Ranking 4 shapes of H₆⁵⁺

Shape I: Sites 1–6 are fixed at (0,1,0), (1,0,1), (2,1,0), (2,3,0), (3,0,1) and (3,2,1), in units of 1.4/√3.
Shape II: Sites 1–6 are fixed at (0,1,2), (1,0,1), (2,1,0), (3,0,1), (4,1,0) and (5,2,1), in units of 1.4/√3.
Shape III: Sites 1–6 are fixed at (0,0,1), (1,1,0), (1,1,2), (2,2,1), (2,2,3) and (3,3,2), in units of 1.4/√3.
Shape IV: Sites 1–6 are fixed at (0,2,1), (1,1,0), (1,1,2), (2,0,1), (2,2,3) and (3,3,2), in units of 1.4/√3.
Each site holds a proton. An electron in ℝ³ has H = −½Δ − Σ Zᵢ/rᵢ in atomic units, Zᵢ being the 6 charges and rᵢ its distances to them. How do I, II, III and IV rank by the ground energy E, and by E + U with the nuclear repulsion U?

Bounds are rounded outwards (lower ones down, upper ones up). Differences and the percentage come from the printed bounds.

First, each one's point group, its repulsion, and the upper bound from an atomic orbital exp(−Zᵢrᵢ) on the best site:
I (Cs): U = 5/1.4 + 4/√(7.84/3) + 2/√(15.68/3) + 4/√(21.56/3) is in [8.4126, 8.4127]. Site 3 feels the potential 3/1.4 + 2/1.62 ≈ 3.38, and gives E ≤ −3.43.
II (C₂): U = 5/1.4 + 2/√(7.84/3) + 2/√(15.68/3) + 3/√(21.56/3) + 2/√(39.2/3) + 1/4.2 is in [7.5938, 7.5939]. Site 3 feels the potential 2/1.4 + 1/1.62 + 1/2.29 + 1/2.68 ≈ 2.86, and gives E ≤ −3.06.
III (C₂h): U = 7/1.4 + 2/√(7.84/3) + 2/√(15.68/3) + 1/√(21.56/3) + 2/2.8 + 1/√(37.24/3) is in [8.4831, 8.4832]. Site 3 feels the potential 3/1.4 + 1/1.62 + 1/2.29 ≈ 3.20, and gives E ≤ −3.30.
IV (Cs): U = 6/1.4 + 1/√(7.84/3) + 4/√(15.68/3) + 3/√(21.56/3) + 1/2.8 is in [8.1301, 8.1302]. Site 3 is as in III.

By Lieb's monotonicity theorem, E can't fall if none of the 15 distances shrinks.
E(III) ≤ E(II): sending III's sites 1–6 to II's 1, 2, 4, 3, 5, 6 stretches R₁₃ from 1.4 to 2.68, R₁₅ from 2.8 to 3.61, R₁₆ from 3.52 to 4.2, R₂₆ from 2.8 to 3.61 and R₄₆ from 1.4 to 2.68.

Write E = −k²/2. Relative to −½Δ + k²/2, each k/rᵢ has the eigenvalue 1/n on the nth shell of Sturmians (hydrogen orbitals with exponent k) about its site. Raising these to 1/(N+1) past shell N can only strengthen the attraction, and dropping them only weaken it, so finite matrices enclose E (Birman–Schwinger). The table has these enclosures, and how many of the 6 pairs they order.
N | I | II | III | IV | by E | by E+U | time
2 | [−4.31, −2.71] | [−4.20, −2.43] | [−4.33, −2.70] | [−4.26, −2.61] | 0 | 0 | 80 ms
4 | [−3.92, −3.78] | [−3.64, −3.33] | [−3.91, −3.72] | [−3.81, −3.63] | 2 | 4 | 0.1 s
6 | [−3.896, −3.870] | [−3.592, −3.543] | [−3.877, −3.846] | [−3.778, −3.748] | 5 | 6 | 0.3 s
8 | [−3.891, −3.879] | [−3.584, −3.566] | [−3.871, −3.858] | [−3.773, −3.760] | 6 | 6 | 1.0 s
10 | [−3.8884, −3.8821] | [−3.5807, −3.5719] | [−3.8689, −3.8621] | [−3.7702, −3.7634] | 6 | 6 | 3.8 s

With the best bounds above, the differences in E are III − I in [0.013, 0.027], IV − III in [0.091, 0.106] and II − IV in [0.182, 0.199]. So I < III < IV < II. The widest enclosure is 2.9% of the least difference between I and II, 0.3014. Despite a smaller U, I binds the electron better than III. The differences in E + U are IV − II in [0.337, 0.354], I − IV in [0.157, 0.171] and III − I in [0.083, 0.097]. So II < IV < I < III.